A Delsarte–Yudin test of 3 mutually unbiased bases in dimension 4 as a ground state of 1/r² on ℂP³

N = 12 pure states of a system with 4 levels act as classical particles. Unit vectors x and y have the distance r = √(1 − |⟨x,y⟩|²). The energy E sums 1/r² over all 66 pairs, and E₀ is its minimum. The candidate is 3 of the 5 mutually unbiased bases that are known to exist here.

Bounds are rounded outwards (lower ones down, upper ones up). Unlike other decimals, differences from a bound (also as percentages) use its printed value.

A vector is orthogonal to the 3 others of its basis, and has squared overlap 1/4 with the 8 in other bases.

With t = |⟨x,y⟩|², a pair has f(t) = 1/(1 − t). The zonal polynomials of ℂP³ are P₁ = (4t − 1)/3, P₂ = (15t² − 10t + 1)/6, P₃ = (56t³ − 63t² + 18t − 1)/10, … Decimals are calculated from unrounded values, and then rounded.
t | partners n | f | P₁ | P₂ | P₃
0 | 3 | 1 | −1/3 | 1/6 | −1/10
1/4 | 8 | 4/3 | 0 | −3/32 | 7/160
So E/N = ½ Σ n f = 41/6. The candidate's structure factors S_k = 1 + Σ n P_k are S₁ = 0, S₂ = 3/4, S₃ = 21/20, so it's a 1-design. Any configuration's S_k are sums of squares, and for h = Σ c_k P_k,
2E/N = 12c₀ − h(1) + Σ n (f − h) + Σ_(k≥1) c_k S_k.
A bound needs h ≤ f and c₁, c₂, … ≥ 0.

Interpolating f at its own 0, 1/4, 1/4 gives Newton coefficients 1, 4/3, 16/9, and h = 7/5 + (14/9) P₁ + (32/45) P₂. It proves E₀/N ≥ 6.566, and misses the candidate by (c₂S₂)/2 ≈ 0.267.

With S₁ = 0 the 11 partners have the mean t = 2/11, so Jensen's inequality suggests a tangent there. At t = 2/11, f = 11/9 and f′ = 121/81, so the tangent is h = 143/108 + (121/108) P₁. The slack f − h = (121/81)(t − 2/11)²/(1 − t) is nonnegative on [0, 1). Hence E₀/N ≥ (12c₀ − h(1))/2 = (12 × 143/108 − 22/9)/2, and
6.722 ≤ E₀/N ≤ 6.834.

These bounds differ by 0.112, which is 7.9% of the 1.42 saved over random positions. Of the slack, 66.7% comes from t = 0 and 33.3% from t = 1/4. The candidate is not a ground state: numerical descent reaches a verified E/N ≤ 6.725, which is below the candidate's E/N by 0.108, or 96% of the gap. So 6.722 ≤ E₀/N ≤ 6.725.